Zero-point energy of HTeBr with the exact kinetic energy

In HTeBr, let ρ₁ and ρ₂ be the vectors from the central Te to H and Br, in units of 1.666 and 2.523 Å, and θ the angle between them. Put uᵢ = 1/|ρᵢ|, zᵢ = 1 − uᵢ and d = cos θ + 0.069. With the commonest isotopes and the centre of mass removed, in cm⁻¹,

H = −6.026∇₁² − 0.03356∇₂² − (0.2162∇₁ + 0.1428∇₂)² + V₁ + V₂ + (6.026u₁² + 0.03356u₂²)(2660d² + 220d³) + W,
V₁ = 183000z₁² − 67000z₁³ + 60000z₁⁶,
V₂ = 289000z₂² − 698000z₂³ + 2×10⁸ z₂⁶,
W = 5000z₁z₂ + 4800z₁u₁d − 12000z₂u₁d.

The potential was fitted to B3LYP/def2-TZVPP gradients near equilibrium, except for the sixth powers, which were added to keep each Vᵢ above most of its quadratic term. The rounded numbers define H. Bound the lowest of its levels E₀ ≤ E₁ ≤ … with zero angular momentum. All claims are about this model, not about experiment.

Bounds, including any figure marked "at least", are rounded outwards (lower ones down, upper ones up), and the coefficients of inequalities in the safe direction. Gaps and percentages come from the printed bounds.

Three steps lead to a solvable operator below H. The term with the sum of gradients is the central Te atom's kinetic energy, which is nonnegative and is dropped. By Sturm's theorem V₁ ≥ 150000z₁² and V₂ ≥ 238000z₂². And completing squares, 5000z₁z₂ ≥ −609z₁² − 10300z₂², 4800z₁u₁d ≥ −5040z₁² − 190·6.026u₁²d² and −12000z₂u₁d ≥ −31500z₂² − 190·6.026u₁²d²; the bend on the other bond is lowered by the same 380d², to match.

At zero angular momentum ψ depends only on the lengths ρᵢ and on c = cos θ, and on ρ₁ρ₂ψ each −∇ᵢ² acts as −∂²/∂ρᵢ² + uᵢ²L², with L² = −∂_c(1 − c²)∂_c. What is left therefore separates, since both bonds see the same angular operator L² + 2280d² + 220d³. Its lowest levels λ are at least 46.86 and 141.05, as found in Legendre polynomials with the potential among high degrees replaced by its minimum.

Each bond is then a Kratzer problem k(−∂²/∂ρ² + λu²) + Dz², with levels D(1 − g/n²) for g = D/k and n = v + ½ + √(g + λ + ¼), v = 0, 1, …. For Te–H, k = 6.026 and D = 150000 − 609 − 5040 = 144351, so g ≈ 23954.7 and the lowest has n − √g ≈ 0.652116 and an energy of at least 1208.76. For Te–Br, k = 0.03356 and D = 238000 − 10300 − 31500 = 196200, so g ≈ 5846250 and the lowest has n − √g ≈ 0.509742 and an energy of at least 82.69. Adding the two bonds' energies at the same λ, for quanta (v₁, v₂, angular), gives E₀ ≥ 1291.45 from (0, 0, 0), E₁ ≥ 1453.54 from (0, 1, 0), E₂ ≥ 1615.43 from (0, 2, 0) and E₃ ≥ 1777.11 from (0, 3, 0) (100 ms).

That bound on E₀ is 186.4 under the best upper bound below, or 13% of E₀. In the best trial state below (uncertified), the central atom's kinetic energy accounts for 28.7 of it, the lowered stretching curves for 103.6 and the cross terms for 46.2; the other 7.9 is gained by relaxing the state.

Temple's inequality needs a bound on E₁ above E₀ ≈ 1477.8, and 1453.54 is below it. Call the separable operator H₀. The levels of H₀ + t(H − H₀) rise with t, so a lower bound at one t holds at all larger t, and for H. If at some t a level's Ritz value is under the known bound on the next, Lehmann's method bounds that level and all lower ones from below. Starting from the separable state (0, 2, 0), with 520 functions (29 s):

t | known | Ritz value of the level beneath, at this t | new bounds
0.54 | E₂ ≥ 1615.43 | 1602.5 | E₁ ≥ 1602.5

Now take ρ₁^174.6 exp(−174ρ₁) ρ₂^2315.8 exp(−2314ρ₂) (1 − cos θ)^27(1 + cos θ)^24 times a polynomial in ρ₁, ρ₂ and cos θ. All integrals are rational multiples of its norm (4.1 s). The Ritz energy ε is an upper bound, and with E₁ ≥ 1602.5 and the variance σ², Temple's lower bound is ε − σ²/(1602.5 − ε), provided that the denominator is positive.

degree | functions | ε | σ² | Temple's bound | gap/E₀
0 | 1 | 1483 | 3837 | 1450 | 2.2%
2 | 10 | 1478.2 | 882.1 | 1471.0 | 0.49%
4 | 35 | 1477.86 | 18.55 | 1477.70 | 0.011%
6 | 84 | 1477.846 | 1.381 | 1477.834 | 0.00081%
8 | 165 | 1477.8455 | 0.1279 | 1477.8443 | 8.1×10⁻⁵%
10 | 286 | 1477.84540 | 0.01474 | 1477.84527 | 8.8×10⁻⁶%

So 1477.84527 ≤ E₀ ≤ 1477.84540 for HTeBr. The harmonic frequencies of this H are 2108.7, 625.7 and 248.7, and half their sum, 1491.55, is too high by at least 13. The best state has ⟨z₁⟩ = 0.00899, ⟨z₂⟩ = 0.00110 and ⟨d⟩ = −0.0026, uncertified.

Gaps and ratios use the printed bounds unless stated. Intermediate decimals and uncertified values are each rounded from full precision, but the half sum and the gain from relaxing use the printed ones. The final lower bound is the row of degree 10.